Torsional levels of methyl propargyl ether

Let φ be the C–C–O–C dihedral angle of methyl propargyl ether (SMILES C#CCOC). In cm⁻¹, on 2π-periodic functions,

H = −(d/dφ)F(d/dφ) + V, F = 1.62 + 0.53 cos φ + 0.37 cos 2φ + 0.14 cos 3φ,
V = 712 − 4 cos φ + 261 cos 2φ + 546 cos 3φ − 4 cos 4φ − 18 cos 5φ.

V was fitted to MP2/def2-TZVP energies along a relaxed scan (rms error 6 cm⁻¹), and F to the inverse reduced moment of inertia; the rounded numbers define H. Let E₀ < E₁ < … be the levels whose states are even in φ. Bound the ground level E₀ and the spacings above it, and find what they prove about the shape of methyl propargyl ether. All claims are about this model, not about experiment.

Bounds, including derived ones, the tabulated min U and any figure marked "at least" or "at most", are rounded outwards (lower ones down, upper ones up). Percentages come from the printed numbers.

Between 0° and 180°, V peaks at 0° (1493.0) and 125° (1157.1). The well at 65° has V = 0.960 and V″ = 5770.89, so its harmonic quantum is √(2·1.46452·5770.89) = 130.012 and its harmonic ground level 65.966. The well at 180° has V = 445.000 and V″ = 3480.00, so its harmonic quantum is √(2·1.32000·3480.00) = 95.850 and its harmonic ground level 492.925.

For any S(φ), Barta's inequality with exp S gives E₀ ≥ min U, where U = V − (FS′)′ − FS′². A cosine series S makes U a polynomial in cos φ, whose minimum is checked by Sturm's theorem.

S = 14.3 cos φ − 8.8 cos 2φ gives U ≈ 363.5 + 329.6 cos φ + 326.3 cos 2φ + 210.9 cos 3φ + 207.7 cos 4φ − 22.5 cos 5φ + 11.0 cos 6φ + 10.8 cos 7φ, with the minima 43.3 at 65° and 45.8 at 137°.

S = 12.6 cos φ − 8.7794 cos 2φ − 1.819 cos 3φ gives a U with the minima 65.210 at 60°, 65.215 at 72° and 404 at 180°.

S = 14.0915 cos φ − 9.8224 cos 2φ − 1.3977 cos 3φ − 0.1442 cos 4φ gives a U with the minima 65.309 at 59°, 65.308 at 71° and 65.321 at 116°.

cosines in S | best min U found | distance to the upper bound 65.680249, relative to the zero-point energy 64.7 | time
1 | 0.9 | 100% | 60 ms
2 | 43.3 | 35% | 90 ms
3 | 65.20 | 0.74% | 200 ms
4 | 65.30 | 0.59% | 200 ms
6 | 65.643 | 0.058% | 300 ms
8 | 65.6767 | 0.0055% | 900 ms
12 | 65.68014 | 0.00017% | 1.3 s

Excited levels need another argument. Keep cos mφ for m ≤ M. Within the omitted waves H ≥ 1.24m², and only the first 5 of them couple back, so a finite matrix bounds every level from below. That floor passes E₄ only from m ≈ √(492.3/1.24) = 19.9. The upper ends are Ritz values, and the results after this table use M = 42. Rows that would repeat the one above are left out.

M | E₀ | E₄ | time
6 | [−130, 116] | [150, 913] | 6 ms
12 | [−7, 71] | [267, 577] | 10 ms
18 | [65.27, 65.81] | [372, 493] | 10 ms
24 | [65.67975, 65.68074] | [492.30131, 492.30152] | 20 ms
30 | [65.680246, 65.680250] | [492.301492, 492.301493] | 30 ms
36 | [65.680248, 65.680249] | [492.301492, 492.301493] | 30 ms

In this table Barta's bound with 4 cosines is passed at M = 24. The lowest harmonic level, 65.966, is too high by at least 0.28.

With E₁ in [192.5192, 192.5193], the spacing E₁ − E₀ is 126.83 to 126.84. The same truncation works in the other sector, where the bounds are subtracted before rounding. Among sin mφ, the lowest level is at most 3×10⁻⁹ above E₀. E₀ is about 1091.4 below the lowest peak, at 125°.

Which levels belong to the well at 180°? A Ritz vector's residual, over the certified distance to the neighbouring levels, bounds the error in any probability (Davis–Kahan), here by 0.0002. The weights from 125° to 180°, with its symmetric images, are:

level | energy | weight
E₀ | [65.680248, 65.680249] | ≤ 0.001
E₁ | [192.5192, 192.5193] | ≤ 0.001
E₂ | [316.0768, 316.0769] | ≤ 0.001
E₃ | [436.1432, 436.1433] | ≤ 0.001
E₄ | [492.301492, 492.301493] | ≥ 0.999

So E₄ is the first of these levels to lie mostly in that range, and it is below the well's rim, 1157.1. That conformer of methyl propargyl ether is 426.62 to 426.63 cm⁻¹ above the ground level. Against the well at 65°, the minima alone would say 444.04, and the harmonic levels 426.96.

Gaps and ratios use the printed bounds unless stated. Intermediate decimals and uncertified values are each rounded from full precision.